Anisotropic four-photon Rabi model with a Kerr term: which of two sectors lies lower

A doublet (σz = ±1, σ₊ = σ₋† = |↑⟩⟨↓|) couples to an untruncated oscillator a. In units of a's quantum,
H = a†a + 0.1σz + 0.25a†²a² + 0.02(a⁴σ₊ + a†⁴σ₋) + 0.01(a†⁴σ₊ + a⁴σ₋).
E₁ is the lowest energy among the states that H connects to |0,↓⟩ (no quanta), and E₂ the same for |0,↑⟩. Enclose E₂ − E₁.

Bounds are rounded outwards (lower ones down, upper ones up), and pivots are rounded down. Gaps come from the printed numbers.

First sector. a⁴σ₊ annihilates |0,↓⟩, and a†⁴σ₊ and a†⁴σ₋ alternately generate |0,↓⟩, |4,↑⟩, |8,↓⟩, |12,↑⟩, |16,↓⟩, …. In this chain d(n) = ⟨n|H|n⟩ and β(n) = ⟨n−1|H|n⟩², counting sites from 0.
|8j,↓⟩: d(2j) = 8j − 0.1 + 0.25(8j)(8j−1) = 16j² + 6j − 0.1, β(2j) = 0.0004(8j)(8j−1)(8j−2)(8j−3).
|8j+4,↑⟩: d(2j+1) = (8j+4) + 0.1 + 0.25(8j+4)(8j+3) = 16j² + 22j + 7.1, β(2j+1) = 0.0001(8j+4)(8j+3)(8j+2)(8j+1).
Thus d = −0.1, 7.1, 21.9, 45.1, 75.9, 115.1, 161.9, 217.1, … and β = 0, 0.0024, 0.672, 1.188, 17.472, 11.628, 102.0096, 49.14, ….

Second sector. a⁴σ₋ annihilates |0,↑⟩, and a†⁴σ₋ and a†⁴σ₊ alternately generate |0,↑⟩, |4,↓⟩, |8,↑⟩, |12,↓⟩, |16,↑⟩, ….
|8j,↑⟩: d(2j) = 8j + 0.1 + 0.25(8j)(8j−1) = 16j² + 6j + 0.1, β(2j) = 0.0001(8j)(8j−1)(8j−2)(8j−3).
|8j+4,↓⟩: d(2j+1) = (8j+4) − 0.1 + 0.25(8j+4)(8j+3) = 16j² + 22j + 6.9, β(2j+1) = 0.0004(8j+4)(8j+3)(8j+2)(8j+1).
Thus d = 0.1, 6.9, 22.1, 44.9, 76.1, 114.9, 162.1, 216.9, … and β = 0, 0.0096, 0.168, 4.752, 4.368, 46.512, 25.5024, 196.56, ….

In the first sector, ψ = (100, −1) has Σψ² = 10001 and Σdψ² = −1000 + 7.1 = −992.9, and the links subtract 2(100√0.0024) ≥ 9, so ⟨H⟩ ≤ (−992.9 − 9)/10001 ≤ −0.1. For any weight q > 0, a link can lower the energy by at most qψ(n)² + (β/q)ψ(n−1)², by a completed square. So H ≥ diag R, with R(n) = d(n) − q(n) − β(n+1)/q(n+1) and q(0) = 0. In the second sector, q(2j) = 0.2(8j)(8j−1) and q(2j+1) = 0.2(8j+4)(8j+3) give
R(2j) = 16j² + 6j + 0.1 − 0.2(8j)(8j−1) − 0.002(8j+2)(8j+1) = 3.072j² + 7.552j + 0.096,
R(2j+1) = 16j² + 22j + 6.9 − 0.2(8j+4)(8j+3) − 0.0005(8j+6)(8j+5) = 3.168j² + 10.756j + 4.485.
Beyond site 3, R(n) ≥ R(4) = 27.488 ≥ x = 0.097, so there the pivots of H − x, eliminated inwards by p(n) = d(n) − x − β(n+1)/p(n+1), are at least q(n). From q(4) = 48, rounding down:
p(3): 44.803 − 4.368/48 → 44.712
p(2): 22.003 − 4.752/44.712 → 21.896
p(1): 6.803 − 0.168/21.896 → 6.795
p(0): 0.003 − 0.0096/6.795 → 0.001
All are positive, so E₂ ≥ 0.097 > −0.1 ≥ E₁.

Conversely, for E₂, ψ = (50, −1) has Σψ² = 2501 and Σdψ² = 250 + 6.9 = 256.9, and the links subtract 2(50√0.0096) ≥ 9.7, so ⟨H⟩ ≤ (256.9 − 9.7)/2501 ≤ 0.099. For E₁, q(2j) = 0.2(8j)(8j−1) and q(2j+1) = 0.2(8j+4)(8j+3) give
R(2j) = 16j² + 6j − 0.1 − 0.2(8j)(8j−1) − 0.0005(8j+2)(8j+1) = 3.168j² + 7.588j − 0.101,
R(2j+1) = 16j² + 22j + 7.1 − 0.2(8j+4)(8j+3) − 0.002(8j+6)(8j+5) = 3.072j² + 10.624j + 4.64.
Beyond site 3, R(n) ≥ R(4) = 27.747 ≥ x = −0.102, and from q(4) = 48:
p(3): 45.202 − 17.472/48 → 44.838
p(2): 22.002 − 1.188/44.838 → 21.975
p(1): 7.202 − 0.672/21.975 → 7.171
p(0): 0.002 − 0.0024/7.171 → 0.001
Hence 0.197 ≤ E₂ − E₁ ≤ 0.099 + 0.102 = 0.201.

With more digits, and the two gaps' sum relative to the splitting of about 0.199:
last site kept | E₁ | E₂ | both gaps/splitting | decided | time
1 | [−0.1003362, −0.1003333] | [0.0985854, 0.0985886] | 3.1e-5 | yes | 8 ms
2 | [−0.1003347408, −0.1003347378] | [0.098586929, 0.098586943] | 8.5e-8 | yes | 9 ms
3 | [−0.1003347396, −0.1003347395] | [0.0985869344, 0.0985869345] | 1.0e-9 | yes | 10 ms
So 0.1989216739 ≤ E₂ − E₁ ≤ 0.1989216741 from the last row, against 0.2 without the coupling. The last row's upper states have ⟨a†a⟩ ≈ 1.87e-4 and ⟨σz⟩ ≈ −1.000, against ⟨a†a⟩ ≈ 8.32e-4 and ⟨σz⟩ ≈ 1.000 (uncertified).

With the couplings scaled by λ:
λ | E₂ − E₁
0.25 | [0.1999, 0.2000]
0.5 | [0.1997, 0.1998]
0.75 | [0.1993, 0.1994]
1 | [0.1989, 0.1990]
1.25 | [0.1983, 0.1984]
1.5 | [0.1975, 0.1976]
2 | [0.1956, 0.1957]